Bound states of a waveguide junction with four leads

· · · A · ↑
← B · C D E
· F · G H ·
I J K L · ·
↓ · ↓ · · ·

A to L are unit squares. Each arrow continues its row or column to infinity. With hard walls, bound the eigenvalues λₙ of −∇² below the continuum.

Bounds are rounded outwards (lower ones down, upper ones up). Gaps and binding energies come from the printed numbers.

The leads are 1 wide, so the continuum's edge is π² = 9.869604. Hersch's method gives each shared border its own number p, and adds p∫ψ² over that border to the energy on one side and −p∫ψ² on the other, which changes nothing in total. Each piece then separates into intervals with these Robin coefficients at their ends (∞ at walls), and λ₁ is at least the lowest piece's level. The table gives each interval's two coefficients and its ground state, with rounded constants and coordinates measured within the piece, and adds up the exact levels, each rounded down.

piece | x ends: ground state | y ends: ground state | level ≥
A | (∞, ∞): sin(πx) | (−2.5, ∞): sinh(2.46(1−y)) | 9.86 − 6.08 = 3.78
B | (2.45, ∞): sin(2.37(1−x)) | (−1.5, ∞): sinh(1.29(1−y)) | 5.62 − 1.66 = 3.96
C | (∞, 0.1): sin(1.63x) | (−0.1, 2.5): sin(1.07(1−y) + 0.41) | 2.66 + 1.15 = 3.81
D | (−0.1, 1.5): sin(0.914(1−x) + 0.55) | (0.3, ∞): sin(1.74(1−y)) | 0.83 + 3.03 = 3.86
E | (−1.5, ∞): sinh(1.29(1−x)) | (∞, 2.45): sin(2.37y) | −1.66 + 5.62 = 3.96
F | (∞, ∞): sin(πx) | (−2.4, 1.5): cosh(2.41(1−y) + 0.73) | 9.86 − 5.81 = 4.05
G | (∞, 0.2): sin(1.69x) | (1.2, 0.1): cos(0.985y − 0.88) | 2.85 + 0.96 = 3.81
H | (−0.2, ∞): sin(1.43(1−x)) | (∞, −0.3): sin(1.35y) | 2.05 + 1.82 = 3.87
I | (∞, −1.5): sinh(1.29x) | (2.45, ∞): sin(2.37(1−y)) | −1.66 + 5.62 = 3.96
J | (1.5, −1.3): sinh(1.28x + 1.3) | (∞, 2.4): sin(2.36y) | −1.66 + 5.58 = 3.92
K | (1.3, −1.3): exp(1.3x) | (2.45, ∞): sin(2.37(1−y)) | −1.69 + 5.62 = 3.93
L | (1.3, ∞): sin(2.12(1−x)) | (∞, −1.2): sinh(0.790y) | 4.49 − 0.63 = 3.86

The leads at B, E, I and K, with p = −2.45, have π² − 2.45² ≥ 3.86. So λ₁ ≥ 3.78.

Cutting off a lead 1.5 widths down with a Robin wall of coefficient κ leaves a tail that costs at least its threshold minus κ². So λₙ is at least the smaller of that and the cut region's n-th level, which finite elements bound by Lehmann–Goerisch. The same functions, with tails that decay at the rate κ, give upper bounds. Binding is the edge minus the upper bound.

n | κ | lower | upper | binding/edge | gap/binding
1 | 2.362 | 4.28910 | 4.28914 | 56.5% | 0.00072%
2 | 1.691 | 7.00795 | 7.00826 | 29.0% | 0.011%
3 | 1.266 | 8.26548 | 8.26566 | 16.3% | 0.011%
4 | 0.9812 | 8.90634 | 8.90657 | 9.76% | 0.024%
5 | 0.7291 | 9.33749 | 9.33776 | 5.39% | 0.051%
6 | 0.4489 | 9.66782 | 9.66791 | 2.04% | 0.045%

Neumann cuts at the arrows' tails leave level 7 at or above 10.65, so exactly six levels lie below the edge. The maps give the trial probabilities in percent (uncertified), with the sign of ψ, or ± where both signs matter.

n = 1, with under 1% in the leads:
 ·  ·  ·  1  ·  ·
 · <1  · 25 26  1
 · <1  · 25 21  ·
<1 <1 <1  1  ·  ·

n = 2, with 8% in the leads:
  ·   ·   ·  <1   ·   ·
  ·  +1   ·  <1  −1  <1
  ·  +7   ·  +1  <1   ·
 +7 +34 +34  +7   ·   ·

n = 3, with 8% in the leads:
  ·   ·   ·  <1   ·   ·
  ·  −2   ·  ±1  −8  −5
  ·  −6   · +12  ±1   ·
−12 −16 +11 +18   ·   ·

n = 4, with 21% in the leads:
  ·   ·   ·  <1   ·   ·
  ·  −2   ·  −3 +17 +28
  ·  −2   ·  −8  ±1   ·
 −5  −3  +9  ±1   ·   ·

n = 5, with 37% in the leads:
  ·   ·   ·  <1   ·   ·
  · +42   ·  <1  <1  +1
  · +12   ·  <1  <1   ·
 −6  −2  <1  <1   ·   ·

n = 6, with 23% in the leads:
  ·   ·   ·  +7   ·   ·
  ·  <1   · +25  ±4  −5
  ·  <1   · −13  −6   ·
 −5  ±1  +5  −6   ·   ·